Order of two Bloch levels at Γ in a square lattice with plane group p4gm

A particle in the infinite continuum has H = −∇² + V, with

V = −2.5 C₁ − 1.5 C₂
C₁ = cos x cos y
C₂ = sin 2x sin y − sin x sin 2y

Lengths are in units of a/2π and energies of (2πħ/a)²/2m, for a square of side a. Reciprocal vectors G = (h, j) have integer entries, and |G|² = h² + j².

At Bloch vector k = (0, 0), sector A is even under (x, y) → (−x + π, y + π), and odd under (x + π, −y + π). Sector B is even under (−y + π, −x + π), and odd under (−x + π, y + π). Bound their lowest levels, E_A and E_B, and Δ = E_B − E_A.

Bounds are rounded outwards (lower ones down, upper ones up). Percentages and bounds on Δ come from the printed numbers.

Term by term V ≥ −(2.5×1 + 1.5×2) = −5.5, and subdividing the cell proves V ≥ v = −2.51.

Sector A has symmetrized waves of kinetic energy 1, 2, 4, …, of which ten are needed.

function | kinetic energy t | mean square
f₁ = sin x | 1 | 1/2
f₂ = cos x sin y | 2 | 1/4
f₃ = sin 2y | 4 | 1/2
f₄ = sin 2x cos y | 5 | 1/4
f₅ = sin x cos 2y | 5 | 1/4
f₆ = cos 2x sin 2y | 8 | 1/4
f₇ = sin 3x | 9 | 1/2
f₈ = cos 3x sin y | 10 | 1/4
f₉ = sin 3x cos 2y | 13 | 1/4
f₁₀ = sin 2x cos 3y | 13 | 1/4

C₁f₁ = (1/2) f₄
C₂f₁ = (1/2) f₂ − (1/2) f₃ + (1/2) f₆ − (1/2) f₈
Vf₁ = −0.75 f₂ + 0.75 f₃ − 1.25 f₄ − 0.75 f₆ + 0.75 f₈
C₁f₂ = (1/4) f₃ + (1/4) f₆
C₂f₂ = (1/4) f₁ − (1/4) f₄ − (1/4) f₅ + (1/4) f₇ − (1/4) f₉ + (1/4) f₁₀
Vf₂ = −0.375 f₁ − 0.625 f₃ + 0.375 f₄ + 0.375 f₅ − 0.625 f₆ − 0.375 f₇ + 0.375 f₉ − 0.375 f₁₀

So f₁ has energy θ = 1, and squared couplings (after normalization) w₂ = 0.75²/2 = 0.28125, w₃ = 0.75² = 0.5625, w₄ = 1.25²/2 = 0.78125, w₆ = 0.75²/2 = 0.28125 and w₈ = 0.75²/2 = 0.28125. Orthogonal to f₁ and f₂, H ≥ t + v ≥ 4 − 2.51 = 1.49. So E = 0.15 is a lower bound if the Schur complement of H − E on f₁ and f₂ is nonnegative. Each other function lowers that by at most the product of its couplings over t + v − E, which leaves 1/2 × [[a, b], [b, c]], with
a = 0.85 − 0.5625/1.34 − 0.78125/2.34 − 0.28125/5.34 − 0.28125/7.34 ≥ 0.005
c = 0.925 − 0.390625/1.34 − 0.140625/2.34 − 0.1953125/5.34 − 0.140625/6.34 − 0.140625/10.34 ≥ 0.501
|b| = |−0.375 + 0.46875/1.34 + 0.234375/2.34 − 0.234375/5.34| ≤ 0.032
As a > 0 and ac ≥ b², E_A ≥ 0.15. From above, f₁ + u f₂ has energy (1 − 0.75 u + u²)/(1 + 0.5 u²), and u = 0.61 gives E_A ≤ 0.78.

Sector B starts at t = 1, 2, 5, …, of which seven are needed.

function | t | mean square
g₁ = cos x − cos y | 1 | 1
g₂ = sin x sin y | 2 | 1/4
g₃ = cos 2x cos y − cos x cos 2y | 5 | 1/2
g₄ = sin 2x sin 2y | 8 | 1/4
g₅ = cos 3x − cos 3y | 9 | 1
g₆ = sin 3x sin y + sin x sin 3y | 10 | 1/2
g₇ = cos 3x cos 2y − cos 2x cos 3y | 13 | 1/2

C₁g₁ = −(1/2) g₁ + (1/2) g₃
C₂g₁ = g₂ − g₄ + (1/2) g₆
Vg₁ = 1.25 g₁ − 1.5 g₂ − 1.25 g₃ + 1.5 g₄ − 0.75 g₆
C₁g₂ = (1/4) g₄
C₂g₂ = (1/4) g₁ + (1/4) g₃ − (1/4) g₅ + (1/4) g₇
Vg₂ = −0.375 g₁ − 0.375 g₃ − 0.625 g₄ + 0.375 g₅ − 0.375 g₇

Here θ = 1 + 1.25 = 2.25, and w₂ = 1.5²/4 = 0.5625, w₃ = 1.25²/2 = 0.78125, w₄ = 1.5²/4 = 0.5625 and w₆ = 0.75²/2 = 0.28125. Keeping g₁ and g₂, with E = 0.72 below 5 − 2.51:
a = 1.53 − 0.78125/1.77 − 0.5625/4.77 − 0.28125/6.77 ≥ 0.929
c = 0.32 − 0.0703125/1.77 − (25/256)/4.77 − 0.140625/5.77 − 0.0703125/9.77 ≥ 0.228
|b| = |−0.375 − 0.234375/1.77 + 0.234375/4.77| ≤ 0.459
As a > 0 and ac ≥ b², E_B ≥ 0.72. From above, g₁ + u g₂ has energy (2.25 − 0.75 u + 0.5 u²)/(1 + 0.25 u²), and u = 2.4 gives E_B ≤ 1.37.

So far −0.06 ≤ Δ ≤ 1.22, which leaves the order open. Now let P project on a sector's n functions of least kinetic energy, listed above or not. Ritz's upper bound ignores the rest. Schur's lower bound keeps the couplings to them, but lowers V to −2.51 among them. Aronszajn's lowers W = V + 2.51 ≥ 0 to WP(PWP)⁻¹PW, and also bounds the second level, which Temple's inequality needs.

sector | n | Ritz (upper) | Schur | Aronszajn | Temple | (upper − best lower)/splitting | time
A | 1 | 1.00 | −0.75 | −0.59 | no bound | 283% | 3 ms
A | 3 | 0.73 | 0.36 | 0.41 | −1.05 | 57% | 3 ms
A | 7 | 0.556 | 0.527 | 0.529 | 0.343 | 4.8% | 4 ms
A | 17 | 0.53453 | 0.53427 | 0.53427 | 0.52912 | 0.046% | 5 ms
A | 40 | 0.53430676 | 0.53430671 | 0.53430671 | 0.53430463 | 8.9×10⁻⁶% | 5 ms
B | 1 | 2.25 | −0.73 | −0.57 | no bound | 501% | 5 ms
B | 3 | 1.149 | 1.076 | 1.079 | 0.743 | 12% | 3 ms
B | 7 | 1.0990 | 1.0966 | 1.0967 | 1.0755 | 0.41% | 3 ms
B | 16 | 1.0970939 | 1.0970921 | 1.0970921 | 1.0970497 | 0.00032% | 3 ms

Hence 0.56278534 ≤ Δ ≤ 0.56278719, and A is lower. Among all the levels at this k (uncertified), E_A is shared by bands 3 and 4 and E_B is band 5.

First-order perturbation theory gives Δ = 1.25. Second order gives 1 − 0.28125/1 − 0.5625/3 − 0.78125/4 − 0.28125/7 − 0.28125/9 ≈ 0.265 for A, which is provably too low, by about 48% of |Δ|. For B it gives 2.25 − 0.5625/1 − 0.78125/4 − 0.5625/7 − 0.28125/9 ≈ 1.381, which is provably too high, by about 50% of |Δ|.

Against E_A ≈ 0.53431, at n = 7 the Ritz value, 0.55546, is 0.02115 too high and the Schur bound, 0.52786, is 0.00645 too low. The omitted part of the state has mean kinetic energy 11 and mean potential −0.3 (uncertified), where the bound assumes −2.51. Giving every omitted function the least of their kinetic energies, 10, makes the Schur bound 0.52455, which multiplies its error by 1.5. Using the floor −5.5 instead makes the Schur bound 0.50827, which multiplies its error by 4.0.